Ground-state bootstrap of two coupled Kerr oscillators with one-photon driving

Bosonic modes a and b have, with no cut-off on the number of quanta,
  H = a†²a² − 2a†a − (a† + a) + b†²b² − 2b†b − (b† + b) + (a†b + b†a) + 0.25(a†b† + ab).
Bound its lowest eigenvalue E₀ on both sides.

Bounds, including derived ones, are rounded outwards (lower ones down, upper ones up). Widths and growth factors come from the printed numbers, and keep two significant digits.

Means are taken in a ground state, averaged over (a, b) → (b, a) and complex conjugation, so they are real. The equations of motion are
  [a, H] = 2a†a² − 2a + 0.25b† + b − 1
  [b, H] = 2b†b² + 0.25a† + a − 2b − 1
Stationarity, ⟨[O, H]⟩ = 0, gives
  O = a: 2⟨a†a²⟩ − 2⟨a⟩ + 1.25⟨b⟩ − 1 = 0
  O = a²: 4⟨a†a³⟩ − 2⟨a²⟩ + 2⟨ab⟩ + 0.5⟨b†a⟩ − 2⟨a⟩ = 0
  O = ab: 2⟨a†a²b⟩ + 2⟨b†ab²⟩ + ⟨a²⟩ + 0.25⟨a†a⟩ − 4⟨ab⟩ + ⟨b²⟩ + 0.25⟨b†b⟩ − ⟨a⟩ − ⟨b⟩ + 0.25 = 0
  O = b: 2⟨b†b²⟩ + 1.25⟨a⟩ − 2⟨b⟩ − 1 = 0
No operator lowers the ground energy, so ⟨O†[H, O]⟩ ≥ 0:
  O = a: −2⟨a†²a²⟩ + 2⟨a†a⟩ − 0.25⟨ab⟩ − ⟨b†a⟩ + ⟨a⟩ ≥ 0
  O = a†: 2⟨a†²a²⟩ + 2⟨a†a⟩ + 0.25⟨ab⟩ + ⟨b†a⟩ − ⟨a⟩ − 2 ≥ 0
  O = a†a: −0.25⟨ab⟩ − ⟨b†a⟩ + ⟨a⟩ ≥ 0
  O = a†b: 2⟨a†²b†a²b⟩ − 2⟨a†b†²ab²⟩ − 0.25⟨a†a²b⟩ − ⟨a†b†a²⟩ + 4⟨a†b†ab⟩ + 0.25⟨b†ab²⟩ + ⟨b†²ab⟩ − 2⟨b†²b²⟩ + ⟨a†ab⟩ − ⟨b†ab⟩ − 0.5⟨ab⟩ − ⟨b†a⟩ + ⟨b⟩ ≥ 0

By themselves, squares O†O with O above degree 2 add nothing, since their leading terms can't cancel. They count in the rows that impose both ⟨O†O⟩ ≥ 0 and ⟨O†[H, O]⟩ ≥ 0. The table has the least and greatest ⟨H⟩ that the constraints allow, for all O up to a degree, from exactly checked semidefinite duals. The width between them is relative to 1.91, the best upper bound's gain over the best coherent state, whose energy is about −5.506.

constraints | free moments | lower | upper | width | seconds
squares only | 21 | −7.59 | none | — | 0.04
both, degree 2 | 29 | −7.54 | −3.46 | 2.1 | 0.09
both, degree 3 | 66 | −7.471 | −6.93 | 0.28 | 0.6
both, degree 4 | 123 | −7.4166030 | −7.30 | 0.061 | 5
both, degree 5 | 204 | −7.41659954 | −7.4165982 | 7.0×10⁻⁷ | 64

A trial state with 30 oscillator states a mode gives E₀ ≤ −7.41659953. With constraints left out at degree 4, each bound's distance from the opposite end of the best interval, [−7.41659954, −7.41659953], grows by the factor in brackets:

restriction | lower | upper
O above degree 2 only annihilates | −7.52 (×30000) | −4.08 (×29)
O above degree 2 has at most one creation operator | −7.459 (×12000) | −5.88 (×13)
no O above degree 2 mixes modes | −7.484 (×19000) | −5.52 (×16)
⟨O†[H, O]⟩ ≥ 0 only to degree 3, stationarity kept | −7.41676 (×46) | −7.15 (×2.3)
⟨O†O⟩ only to degree 3 | −7.439 (×6500) | −7.24 (×1.5)

With ⟨H⟩ at most the trial state's energy, the constraints bound other means, beside uncertified values.

mean of | certified at degree 4 | an optimum with squares only
a†a | [2.04183, 2.04200] | 1.94
a†²a² | [2.64104, 2.64149] | 2.30
a† + a | [0.39365, 0.39370] | 0.41
a†² + a² | [1.32116, 1.32136] | 1.57
a†b + b†a | [−3.35591, −3.35564] | −3.14
a†b† + ab | [−1.55362, −1.55331] | −1.85
a†b†ab | [3.81689, 3.81752] | 3.47

The best coherent state, rounded to a = 1.4 and b = −1.1, gives E₀ ≤ −5.484. On the Fock states |1, 1⟩, |1, 3⟩, |2, 2⟩, |3, 1⟩, |3, 2⟩,
  H = [−4, 0, 0.5, 0, 0; 0, −2, √6, 0, 0; 0.5, √6, −4, √6, −√3; 0, 0, √6, −2, −√2; 0, 0, −√3, −√2, −2],
and the vector (−0.18, −0.51, 1, −0.44, 0.23) gives E₀ ≤ −6.81. The ratio ⟨a†²a²⟩/⟨a†a⟩² is in [0.6333, 0.6336], so the number distribution is narrower than Poisson's. The covariance of a†a and b†b is negative, in [−0.3529, −0.3515].